Lattice gas on a chain with the infinite-range repulsion 36/r², altered at short range

Each site of an infinite chain holds at most one classical particle, and every pair at distance r costs V(r) = 36/r², except that V(2) = 2 and V(3) = 2. Bound the least energy per site, E₀, over all configurations of density θ = 2/7, 3/10, 3/7 or 7/11.

Bounds, including those on the terms of a sum, are rounded outwards (lower ones down, upper ones up) after allowing for numerical error, so even a round value can move by one in the last place. Gaps come from the printed bounds.

Number the particles along the chain. The distance from one to its k-th successor is an integer with mean k/θ. If a potential U is convex, Jensen's inequality says that it costs least when that distance takes only the two nearest integers. Summing over k gives Hubbard's lower bound.

Here V = 36, 2, 2, 9/4, 36/25, 1, … is not convex, as its second difference is −53/50 at r = 4. The greatest convex U below V differs from it in U(3) = 428/245, U(4) = 366/245, U(5) = 304/245 and U(6) = 242/245.

Another bound treats distances below R exactly, by a linear program over the frequencies of R-site windows. The positive tail can be dropped, or kept as a convex potential by extending it linearly inwards. For R = 4 the extension is 117/25, 3.87 and 153/50 at r = 1, 2 and 3, which leaves 783/25, −1.87 and −53/50 for the windows. Hubbard's bound on the convex part is then added to theirs.

At θ = 2/7, k = 1 to 2 cost at least (U(3) + U(4))/2 ≥ 1.6204 and U(7) ≥ 0.7346 per particle. Each further 2 in k adds 7 to the distances, and all those terms add at least 1.1632. The sum, times θ, gives E₀ ≥ 1.0052. The most even pattern, 1001000 repeated, has E ≤ 1.1495. Repeating 1010000 does better, with E ≤ 1.0400. So Hubbard's bound leaves a gap of 3.3% of that energy. The table gives the lower bounds from windows, with their gaps.

R | tail dropped | tail kept
4 | 0.1428 (86%) | 0.7665 (26%)
6 | 0.4285 (59%) | 1.0337 (0.61%)
8 | 0.6207 (40%) | 1.0337 (0.61%)
10 | 0.7314 (30%) | 1.0368 (0.31%)

So 1.0368 ≤ E₀ ≤ 1.0400.

At θ = 3/10, k = 1 to 3 cost at least (2U(3) + U(4))/3 ≥ 1.66258, (U(6) + 2U(7))/3 ≥ 0.81904 and U(10) = 0.36 per particle. Each further 3 in k adds 10 to the distances, and all those terms add at least 0.92082. The sum, times θ, gives E₀ ≥ 1.1287. The most even pattern, 1001001000 repeated, has E ≤ 1.2562. Domains that repeat 1010000 on 7/10 and 101001001010000 on 3/10 of the chain do better, with E ≤ 1.1841. So Hubbard's bound leaves a gap of 4.7%.

R | tail dropped | tail kept
4 | 0.2000 (83%) | 0.9071 (23%)
6 | 0.5000 (58%) | 1.1699 (1.2%)
8 | 0.7189 (39%) | 1.1709 (1.1%)
10 | 0.8177 (31%) | 1.1767 (0.62%)

So 1.1767 ≤ E₀ ≤ 1.1841.

At θ = 3/7, k = 1 to 3 cost at least (2U(2) + U(3))/3 ≥ 1.9156462, (U(4) + 2U(5))/3 ≥ 1.3251700 and U(7) ≥ 0.7346938 per particle. Each further 3 in k adds 7 to the distances, and all those terms add at least 1.8818574. The sum, times θ, gives E₀ ≥ 2.5103. The most even pattern, 1010100 repeated, has E ≤ 2.7114. No period of up to 18 sites does better. So Hubbard's bound leaves a gap of 7.4%.

R | tail dropped | tail kept
4 | 0.7142 (74%) | 2.5956 (4.3%)
6 | 1.4999 (45%) | 2.7113 (0.0037%)
8 | 1.8307 (32%) | 2.7113 (0.0037%)
10 | 1.9985 (26%) | 2.7113 (0.0037%)

So 2.7113 ≤ E₀ ≤ 2.7114, which meet to within rounding.

At θ = 7/11, k = 1 to 7 cost at least (3U(1) + 4U(2))/7 ≥ 16.5714, (6U(3) + U(4))/7 ≥ 1.7107, (2U(4) + 5U(5))/7 ≥ 1.3131, (5U(6) + 2U(7))/7 ≥ 0.9154, (U(7) + 6U(8))/7 ≥ 0.5870, (4U(9) + 3U(10))/7 ≥ 0.4082 and U(11) ≥ 0.2975 per particle. Each further 7 in k adds 11 to the distances, and all those terms add at least 1.9435. The sum, times θ, gives E₀ ≥ 15.111. The most even pattern, 11011011010 repeated, has E ≤ 15.553. No period of up to 18 sites does better. So Hubbard's bound leaves a gap of 2.8%.

R | tail dropped | tail kept
4 | 11.363 (27%) | 15.331 (1.4%)
6 | 12.847 (17%) | 15.542 (0.071%)
8 | 13.545 (13%) | 15.548 (0.032%)
10 | 13.996 (10%) | 15.549 (0.026%)

So 15.549 ≤ E₀ ≤ 15.553.

The linear programs took 0.6 s.